Kerr modes with pair creation on an infinite decorated chain of three sites per cell

The a are boson annihilation operators, with no limit on the numbers n = a†a. H is the sum of h over all shifts of the site numbers by multiples of 3. Enclose the ground-state energy per cell, e₀, for
  (a) h = 4a₁†a₁ + 6a₂†a₂ + 6a₃†a₃ + 3a₁†²a₁² + a₂†²a₂² + 3a₃†²a₃² − (3a₁a₂ + 6a₁² + 6a₂a₃ + 4a₂a₄ + 3a₂a₅ + 8a₂² + 6a₃a₄ + 4a₃² + h.c.)
  (b) h = 4a₁†a₁ + 4a₂†a₂ + 4a₃†a₃ + a₁†²a₁² + 2a₂†²a₂² + a₃†²a₃² − (2a₁a₂ + 6a₁² + a₂a₃ + 2a₂a₄ + a₂a₅ + 6a₂² + a₃a₄ + 6a₃² + h.c.)
  (c) h = −8a₁†a₁ − 8a₂†a₂ − 8a₃†a₃ + a₁†²a₁² + a₂†²a₂² + a₃†²a₃² − (3a₁a₂ + 3a₂a₃ + 2a₂a₄ + 3a₂a₅ + 2a₃a₄ + 6a₃² + h.c.)
  (d) h = a₁†a₁ − 2a₂†a₂ + a₃†a₃ + 2a₁†²a₁² + a₂†²a₂² + a₃†²a₃² − (6a₁a₂ + 12a₁² + 2a₂a₃ + 2a₂a₄ + 6a₂a₅ + 8a₂² + 2a₃a₄ + 6a₃² + h.c.)

Bounds are rounded outwards (lower ones down, upper ones up). Percentages come from the rounded numbers as printed.

(a) With |A|² = A†A, put each term that changes the n's into a square:
  (3/2)|2a₁ − a₂†|² = 3/2 + 6a₁†a₁ + (3/2)a₂†a₂ − (3a₁a₂ + h.c.)
  |2a₂ − 3a₃†|² = 9 + 4a₂†a₂ + 9a₃†a₃ − (6a₂a₃ + h.c.)
  (2/3)|2a₂ − 3a₄†|² = 6 + (8/3)a₂†a₂ + 6a₄†a₄ − (4a₂a₄ + h.c.)
  3|a₂ − a₅†|² = 3 + 3a₂†a₂ + 3a₅†a₅ − (3a₂a₅ + h.c.)
  (1/2)|4a₃ − 3a₄†|² = 9/2 + 8a₃†a₃ + (9/2)a₄†a₄ − (6a₃a₄ + h.c.)
  (3/2)|−4 + a₁²|² = 24 + (3/2)a₁†²a₁² − (6a₁² + h.c.)
  (2/3)|−12 + a₂²|² = 96 + (2/3)a₂†²a₂² − (8a₂² + h.c.)
  (4/3)|−3 + a₃²|² = 12 + (4/3)a₃†²a₃² − (4a₃² + h.c.)
Since a†²a² = n(n − 1), what is left, up to shifts, is −156 and a function of each whole number n:
  (3/2)n₁(n₁ − 1) − (25/2)n₁ ≥ −65/2, at n₁ = 5
  (1/3)n₂(n₂ − 1) − (49/6)n₂ ≥ −325/6, at n₂ = 13
  (5/3)n₃(n₃ − 1) − 11n₃ ≥ −24, at n₃ = 4
The squares are nonnegative, so adding all this gives e₀ ≥ −800/3 ≥ −266.6667.

For an upper bound, take coherent states with α = (2, 3.5, 2) in every cell, which replace each a and a† by its α. Then ⟨h⟩ = 4·4 + 6·12.25 + 6·4 + 3·16 + 150.0625 + 3·16 − 6·7 − 12·4 − 12·7 − 8·7 − 6·12.25 − 16·12.25 − 12·4 − 8·4 = −219.9375.

Hence −266.6667 ≤ e₀ ≤ −219.9375, a gap of 21% of the trial energy's depth below the vacuum (at 0).

(b) Take
  2|a₁ − a₂†|² = 2 + 2a₁†a₁ + 2a₂†a₂ − (2a₁a₂ + h.c.)
  (1/2)|a₂ − 2a₃†|² = 2 + (1/2)a₂†a₂ + 2a₃†a₃ − (a₂a₃ + h.c.)
  (1/6)|4a₂ − 3a₄†|² = 3/2 + (8/3)a₂†a₂ + (3/2)a₄†a₄ − (2a₂a₄ + h.c.)
  |a₂ − a₅†|² = 1 + a₂†a₂ + a₅†a₅ − (a₂a₅ + h.c.)
  (1/2)|2a₃ − a₄†|² = 1/2 + 2a₃†a₃ + (1/2)a₄†a₄ − (a₃a₄ + h.c.)
  |−6 + a₁²|² = 36 + a₁†²a₁² − (6a₁² + h.c.)
  (3/2)|−4 + a₂²|² = 24 + (3/2)a₂†²a₂² − (6a₂² + h.c.)
  |−6 + a₃²|² = 36 + a₃†²a₃² − (6a₃² + h.c.)
What is left, up to shifts, is −103 and
  nothing on site 1
  (1/2)n₂(n₂ − 1) − (19/6)n₂ ≥ −20/3, at n₂ = 4
  nothing on site 3
So e₀ ≥ −329/3 ≥ −109.6667.

For an upper bound, take coherent states with α = (2.5, 2, 2) in every cell. Then ⟨h⟩ = 4·6.25 + 4·4 + 4·4 + 39.0625 + 2·16 + 16 − 4·5 − 12·6.25 − 2·4 − 4·5 − 2·4 − 12·4 − 2·5 − 12·4 = −92.9375.

Hence −109.6667 ≤ e₀ ≤ −92.9375, a gap of 18% of the trial energy's depth below the vacuum (at 0).

(c) Take
  (1/4)|4a₁ − 3a₂†|² = 9/4 + 4a₁†a₁ + (9/4)a₂†a₂ − (3a₁a₂ + h.c.)
  3|a₂ − a₃†|² = 3 + 3a₂†a₂ + 3a₃†a₃ − (3a₂a₃ + h.c.)
  2|a₂ − a₄†|² = 2 + 2a₂†a₂ + 2a₄†a₄ − (2a₂a₄ + h.c.)
  3|a₂ − a₅†|² = 3 + 3a₂†a₂ + 3a₅†a₅ − (3a₂a₅ + h.c.)
  2|a₃ − a₄†|² = 2 + 2a₃†a₃ + 2a₄†a₄ − (2a₃a₄ + h.c.)
  (1/2)|−12 + a₃²|² = 72 + (1/2)a₃†²a₃² − (6a₃² + h.c.)
What is left, up to shifts, is −337/4 and
  n₁(n₁ − 1) − 16n₁ ≥ −72, at n₁ = 8
  n₂(n₂ − 1) − (85/4)n₂ ≥ −495/4, at n₂ = 11
  (1/2)n₃(n₃ − 1) − 13n₃ ≥ −91, at n₃ = 13
So e₀ ≥ −371.

For an upper bound, take coherent states with α = (3, 3.5, 3.5) in every cell. Then ⟨h⟩ = −8·9 − 8·12.25 − 8·12.25 + 81 + 150.0625 + 150.0625 − 6·10.5 − 6·12.25 − 4·10.5 − 6·12.25 − 4·10.5 − 12·12.25 = −327.875.

Hence −371 ≤ e₀ ≤ −327.875, a gap of 13% of the trial energy's depth below the vacuum (at 0).

(d) Take
  3|2a₁ − a₂†|² = 3 + 12a₁†a₁ + 3a₂†a₂ − (6a₁a₂ + h.c.)
  (1/3)|2a₂ − 3a₃†|² = 3 + (4/3)a₂†a₂ + 3a₃†a₃ − (2a₂a₃ + h.c.)
  (1/3)|2a₂ − 3a₄†|² = 3 + (4/3)a₂†a₂ + 3a₄†a₄ − (2a₂a₄ + h.c.)
  6|a₂ − a₅†|² = 6 + 6a₂†a₂ + 6a₅†a₅ − (6a₂a₅ + h.c.)
  2|a₃ − a₄†|² = 2 + 2a₃†a₃ + 2a₄†a₄ − (2a₃a₄ + h.c.)
  (6/5)|−10 + a₁²|² = 120 + (6/5)a₁†²a₁² − (12a₁² + h.c.)
  (2/3)|−12 + a₂²|² = 96 + (2/3)a₂†²a₂² − (8a₂² + h.c.)
  (3/4)|−8 + a₃²|² = 48 + (3/4)a₃†²a₃² − (6a₃² + h.c.)
What is left, up to shifts, is −281 and
  (4/5)n₁(n₁ − 1) − 16n₁ ≥ −88, at n₁ = 10
  (1/3)n₂(n₂ − 1) − (59/3)n₂ ≥ −300, at n₂ = 30
  (1/4)n₃(n₃ − 1) − 4n₃ ≥ −18, at n₃ = 8
So e₀ ≥ −687.

For an upper bound, take coherent states with α = (3, 4.5, 3) in every cell. Then ⟨h⟩ = 9 − 2·20.25 + 9 + 2·81 + 410.0625 + 81 − 12·13.5 − 24·9 − 4·13.5 − 4·13.5 − 12·20.25 − 16·20.25 − 4·9 − 12·9 = −566.4375.

Hence −687 ≤ e₀ ≤ −566.4375, a gap of 21% of the trial energy's depth below the vacuum (at 0).